Second-order bounds on the spin population of C3 in the phenoxyl radical

The phenoxyl radical, C₆H₅O, is the planar ring C(O)–CH–CH–CH–CH–CH, numbered 1 to 6 in that order, with O7 on C1. The ring atoms lie on a circle in the yz plane, with z pointing from its centre to C1 and numbers increasing from +z towards +y, and outside bonds are radial. Its bonds, and their symmetric copies, are C1–C2 = 1.45, C2–C3 = 1.38, C3–C4 = 1.41, C1–O7 = 1.25 and C–H = 1.09 Å. Ĥ is the Coulomb Hamiltonian of 7 π electrons (42 more are frozen) in 7 orbitals: π₁² π₂² π₃² π₄¹ of Hartree–Fock (ROHF) in cc-pVDZ, and the 3 virtual π combinations closest to the STO-3G space. Its rounded integrals define a finite-basis problem, not the continuum one. Energies are in Eh, with totals counted from E(ROHF) = −304.957 Eh. The spin-averaged Fock levels are π₁ −0.541 (31% on C1), π₂ −0.428 (35% on C4), π₃ −0.359 (26% each on C3 and C5), π₄ −0.171 (62% on O7), π₅ 0.233 (26% each on C2 and C6), π₆ 0.247 (35% on C4) and π₇ 0.450 (19% on C1). Percentages are uncertified weights of orbitals on atoms and, below, of vectors in excitations i → a of the ROHF determinant (only the largest are listed).

ψ is the lowest of 404 ²B₁ states (in C₂v), and A is the spin population of C3, n↑ − n↓ on that atom for the largest S_z, averaged over its C₂v images. Operators are projected on these states. Atomic orbitals are the valence STO-3G functions, projected on the active orbitals and Löwdin-orthogonalized. Enclose ⟨A⟩ in ψ with a width quadratic in the error of the trial states φ: configuration interaction truncated by excitation rank. A sharp floor under the second level may be used. Bounds are rounded outwards. Widths are taken from the printed bounds; other table entries, intermediate steps and diagnostics use unrounded values.

As exceptions, shares of the width and ratios quoted in the text come from the printed numbers. The bound s on the sine of φ's angle to ψ is rounded up.

The one-electron matrix of n↑ has the rounded eigenvalues 0 (×5), 0.5 (×2). Filling the unrounded ones from either end with 4 up spins and 3 down spins gives A₋ = −1 ≤ A ≤ A₊ = 1. The second ²B₁ level (48% π₂ → π₄), rounded down, is β = 0.053. A verified Cholesky factorization of Ĥ − β plus a rank-one term proves that only ψ lies below it (this step needs the whole matrix, and is not timed below). Let E and a be the means in φ, r = (Ĥ − E)φ, σ = ‖r‖ and f = (A − a)φ. By Temple and Eckart, the sine of φ's angle to ψ is at most s = σ/√(σ² + (β − E)²).

For x ⊥ φ, subtracting [Ĥ, |x⟩⟨φ| − |φ⟩⟨x|] from A leaves ⟨A⟩ unchanged since ψ is an eigenstate (the hypervirial theorem). In φ, the mean becomes a′ = a − 2⟨r, x⟩ and the spread ρ = ‖f − Kx‖, where K is Ĥ − E projected off φ. Splitting ψ along and across φ then puts ⟨A⟩ between a′ ∓ 2sρ + s²(A∓ − a′ ∓ 2σ‖x‖), and solving Kx ≈ f removes the term linear in s.

CISDTQ has E = −0.0880 and σ = 0.01633, so s = 0.01633/√(0.01633² + 0.1410²) ≈ 0.116. It has a = −0.1053, ‖f‖ = 0.2612 and ⟨r, f⟩ = 0.000106. On f, K has mean 0.36913 and root mean square 0.40274, so the best multiple is x = (0.36913/0.40274²) f = 2.28 f, with ρ = 0.2612×√(1 − (0.36913/0.40274)²) ≈ 0.104. With x minimizing ρ among m vectors f, Kf, …:
m | ms | ρ | ‖x‖ | a′ | 2sρ | lower | upper
0 | – | 0.261 | 0 | −0.1053 | 0.0601 | −0.18 | −0.03
1 | 3 | 0.104 | 0.594 | −0.1058 | 0.0240 | −0.142 | −0.066
2 | 8 | 0.0553 | 0.755 | −0.1056 | 0.0127 | −0.131 | −0.077
4 | 14 | 0.0255 | 0.836 | −0.1058 | 0.00587 | −0.124 | −0.084
8 | 21 | 0.00627 | 0.884 | −0.1058 | 0.00144 | −0.120 | −0.089
16 | 27 | 0.000135 | 0.891 | −0.1058 | 3.11×10⁻⁵ | −0.119 | −0.090

At m = 8 the bounds are −0.1058 − 0.00144 − 0.0132×(0.894 + 0.029) and −0.1058 + 0.00144 + 0.0132×(1.106 + 0.029). The two terms in ρ are then 9.3% of the width, against 80% at m = 0. The last x is 50% π₃ → π₅, 8.0% π₂ → π₆ and 7.6% π₂ → π₇, and its largest contributions to a′ − a are −0.00015 (π₁ π₂² π₃² → π₅² π₆² π₇), −9.8×10⁻⁵ (π₁² π₂ π₃² → π₅² π₆ π₇²) and −7.3×10⁻⁵ (π₁² π₂² π₃ → π₅ π₆² π₇²).

Diagonalization gives −0.1058, from which these errors are counted. Each row uses the first m within 15% of its best width, and the last column divides its width by 0.108, the distance from ROHF's 0.002 to the uncertified true −0.106 (A₋ or A₊ marks a bound no better than that):
φ | dimension | σ | s | error of a | of the last a′ | width at m = 0 | m used | lower | upper | relative width
ROHF | 1 | 0.239 | 0.977 | 0.11 | −0.098 | 2.0 | 0 | A₋ | A₊ | 19
CIS | 15 | 0.224 | 0.944 | 0.030 | −0.011 | 2.0 | 0 | A₋ | A₊ | 19
CISD | 89 | 0.0947 | 0.580 | 0.021 | −0.00074 | 1.4 | 4 | −0.50 | 0.37 | 8.1
CISDT | 239 | 0.0601 | 0.398 | 0.0020 | −0.00016 | 0.74 | 4 | −0.29 | 0.11 | 3.7
CISDTQ | 361 | 0.0163 | 0.116 | 0.00046 | −6.3×10⁻⁶ | 0.15 | 8 | −0.120 | −0.089 | 0.29
CISDTQ5 | 399 | 0.00617 | 0.0438 | 1.7×10⁻⁵ | −4.8×10⁻⁷ | 0.051 | 16 | −0.1076 | −0.1036 | 0.037

For ROHF and CIS the commutator gains less than 15%. From CIS to CISDTQ5, s falls 22-fold, the plain width 39-fold and the corrected one 500-fold. The ROHF value, 0.002099, is first excluded by CISDTQ, and CISDTQ5 proves that correlation in this space lowers ⟨A⟩ by 0.1056 to 0.1097. ⟨A⟩ is negative, as CISDTQ is the first to prove, which no single ROHF determinant can reproduce. Of the uncertified shift, −0.108, changes of spin occupation (chiefly π₂ +0.039, π₃ +0.013, π₄ −0.143, π₅ +0.022 and π₆ +0.048) supply 0.022. The other −0.130 is off-diagonal, A_pq times the spin density matrix, with its largest terms from π₃–π₅ (2×0.250×(−0.135) ≈ −0.068), π₂–π₆ (2×0.123×(−0.185) ≈ −0.046) and π₁–π₇ (2×0.118×(−0.0892) ≈ −0.021).